Order of two Bloch levels at Γ in a tetragonal lattice with space group P4nc

A particle in the infinite continuum has H = −∇² + V, with

V = 0.3 C₁ − 0.4 C₂ + 0.3 C₃
C₁ = cos x cos z + cos y cos z
C₂ = cos x cos y sin 2z
C₃ = sin 2x sin y − sin x sin 2y

The coordinates are the phases bᵢ·r of the cell's reciprocal basis, so ∇² = ∂x² + ∂y² + 0.25∂z², with energies in units of ħ²b₁²/2m. Reciprocal vectors G = (h, j, l) have integer entries, and |G|² = h² + j² + 0.25l².

At Bloch vector k = (0, 0, 0), sector A is even under (x, y, z) → (y + π, x + π, z + π), and odd under (−x + π, y + π, z + π). Sector B is even under (x + π, −y + π, z + π), and odd under (−x + π, y + π, z + π). Bound their lowest levels, E_A and E_B, and Δ = E_B − E_A.

Bounds are rounded outwards (lower ones down, upper ones up), and each term in a sum's upper bound is rounded up. Percentages, and bounds on Δ for this V, come from the printed numbers.

Term by term V ≥ −(0.3×2 + 0.4×1 + 0.3×2) = −1.6, and subdividing the cell proves V ≥ v = −0.869.

Sector A has symmetrized waves of kinetic energy 1, 2, 2, …, of which seven are needed.

function | kinetic energy t | mean square
f₁ = cos x − cos y | 1 | 1
f₂ = sin x sin y | 2 | 1/4
f₃ = cos x sin 2z − cos y sin 2z | 2 | 1/2
f₄ = cos 2x cos z − cos 2y cos z | 4.25 | 1/2
f₅ = cos 2x cos y sin 2z − cos x cos 2y sin 2z | 6 | 1/4
f₆ = sin 2x sin 2y | 8 | 1/4
f₇ = sin 3x sin y + sin x sin 3y | 10 | 1/2

C₁f₁ = (1/2) f₄
C₂f₁ = −(1/2) f₃ + (1/2) f₅
C₃f₁ = f₂ − f₆ + (1/2) f₇
Vf₁ = 0.3 f₂ + 0.2 f₃ + 0.15 f₄ − 0.2 f₅ − 0.3 f₆ + 0.15 f₇

So f₁ has energy θ = 1, and squared couplings (after normalization) w₂ = 0.3²/4 = 0.0225, w₃ = 0.2²/2 = 0.02, w₄ = 0.15²/2 = 0.01125, w₅ = 0.2²/4 = 0.01, w₆ = 0.3²/4 = 0.0225 and w₇ = 0.15²/2 = 0.01125. W = V − v is nonnegative with mean 0.869 in f₁, so Cauchy–Schwarz gives W ≥ |Wf₁⟩⟨Wf₁|/⟨f₁, Wf₁⟩ (Aronszajn). This rank-one term lifts the lowest level of −∇² + v from 0.131 to at least E, for any E between that and the next level, 1.131, at which Σ w/(t + v − E) ≤ 0.869²/(E − 0.131) − 0.869. At E = 0.85 the left side is 0.0425/0.281 + 0.01125/2.531 + 0.01/4.281 + 0.0225/6.281 + 0.01125/8.281 ≤ 0.152 + 0.005 + 0.003 + 0.004 + 0.002 = 0.166 and the right is at least 0.181, so E_A ≥ 0.85. V averages 0 in f₂, so f₁ + u f₂ has energy (1 + 0.15 u + 0.5 u²)/(1 + 0.25 u²), and u = −0.29 gives E_A ≤ 0.98.

Sector B starts at t = 1, 1.25, 1.25, …, of which eight are needed.

function | t | mean square
g₁ = sin y | 1 | 1/2
g₂ = sin x cos y | 2 | 1/4
g₃ = cos x sin y cos z | 2.25 | 1/8
g₄ = sin 2x | 4 | 1/2
g₅ = sin 2y cos z | 4.25 | 1/4
g₆ = cos x sin 2y sin 2z | 6 | 1/8
g₇ = sin 2x cos 2y | 8 | 1/4
g₈ = sin x cos 3y | 10 | 1/4

C₁g₁ = g₃ + (1/2) g₅
C₂g₁ = (1/2) g₆
C₃g₁ = −(1/2) g₂ + (1/2) g₄ − (1/2) g₇ + (1/2) g₈
Vg₁ = −0.15 g₂ + 0.3 g₃ + 0.15 g₄ + 0.15 g₅ − 0.2 g₆ − 0.15 g₇ + 0.15 g₈

Here θ = 1, and w₂ = 0.15²/2 = 0.01125, w₃ = 0.3²/4 = 0.0225, w₄ = 0.15² = 0.0225, w₅ = 0.15²/2 = 0.01125, w₆ = 0.2²/4 = 0.01, w₇ = 0.15²/2 = 0.01125 and w₈ = 0.15²/2 = 0.01125. Now W has mean 0.869, and E = 0.38 lies between 0.131 and 0.381. The sum is 0.01125/0.751 + 0.0225/1.001 + 0.0225/2.751 + 0.01125/3.001 + 0.01/4.751 + 0.01125/6.751 + 0.01125/8.751 ≤ 0.015 + 0.023 + 0.009 + 0.004 + 0.003 + 0.002 + 0.002 = 0.058, against 0.869²/0.249 − 0.869 ≥ 2.163, so E_B ≥ 0.38. V averages 0 in g₃, so g₁ + u g₃ has energy (1 + 0.15 u + 0.5625 u²)/(1 + 0.25 u²), and u = −0.24 gives E_B ≤ 0.99.

So far −0.6 ≤ Δ ≤ 0.14, which leaves the order open. Now let P project on a sector's n functions of least kinetic energy, listed above or not. Ritz's upper bound ignores the rest. Schur's lower bound keeps the couplings to them, but lowers V to −0.869 among them. Aronszajn's lowers W = V + 0.869 ≥ 0 to WP(PWP)⁻¹PW, and also bounds the second level, which Temple's inequality needs.

sector | n | Ritz (upper) | Schur | Aronszajn | Temple | (upper − best lower)/splitting | time
A | 1 | 1.00 | 0.84 | 0.85 | 0.25 | 2315% | 5 ms
A | 4 | 0.960 | 0.946 | 0.946 | 0.899 | 216% | 5 ms
A | 11 | 0.9556 | 0.9480 | 0.9481 | 0.9114 | 116% | 6 ms
A | 27 | 0.9504 | 0.9489 | 0.9489 | 0.9388 | 23% | 7 ms
A | 65 | 0.9490802 | 0.9490764 | 0.9490765 | 0.9490184 | 0.057% | 16 ms
A | 145 | 0.94907670 | 0.94907666 | 0.94907666 | 0.94907589 | 0.00062% | 58 ms
B | 1 | 1.00 | 0.38 | 0.38 | no bound | 9570% | 6 ms
B | 3 | 1.00 | 0.88 | 0.89 | −1.07 | 1698% | 4 ms
B | 8 | 0.972 | 0.950 | 0.951 | 0.648 | 324% | 5 ms
B | 23 | 0.9606 | 0.9547 | 0.9548 | 0.8120 | 90% | 8 ms
B | 55 | 0.9569 | 0.9554 | 0.9554 | 0.9064 | 23% | 15 ms
B | 123 | 0.9555602 | 0.9555547 | 0.9555547 | 0.9551834 | 0.085% | 55 ms
B | 227 | 0.95555531 | 0.95555497 | 0.95555497 | 0.95552202 | 0.0052% | 0.2 s

Hence 0.00647827 ≤ Δ ≤ 0.00647865, and A is lower. Among all the levels at this k (uncertified), E_A is band 6 and E_B is shared by bands 7 and 8.

First-order perturbation theory gives Δ = 0, missing the splitting. Second order gives 1 − 0.0425/1 − 0.01125/3.25 − 0.01/5 − 0.0225/7 − 0.01125/9 ≈ 0.947574 for A, which is provably too low, by about 23% of |Δ|. For B it gives 1 − 0.01125/1 − 0.0225/1.25 − 0.0225/3 − 0.01125/3.25 − 0.01/5 − 0.01125/7 − 0.01125/9 ≈ 0.954931, which is provably too low, by about 9.6% of |Δ|.

By Hellmann–Feynman, ⟨C⟩ is a level's slope in that term's amplitude. Every term has mean 0 in f₁ and g₁. The means in the converged states are uncertified, and the last column is proved.

term | mean in state A | in state B | Δ without the term
C₁ | −0.02 | −0.14 | [0.0240, 0.0241]
C₂ | 0.10 | 0.01 | [−0.0124, −0.0123]
C₃ | −0.17 | −0.14 | [0.00149, 0.00150]

Removing C₂ reverses the order.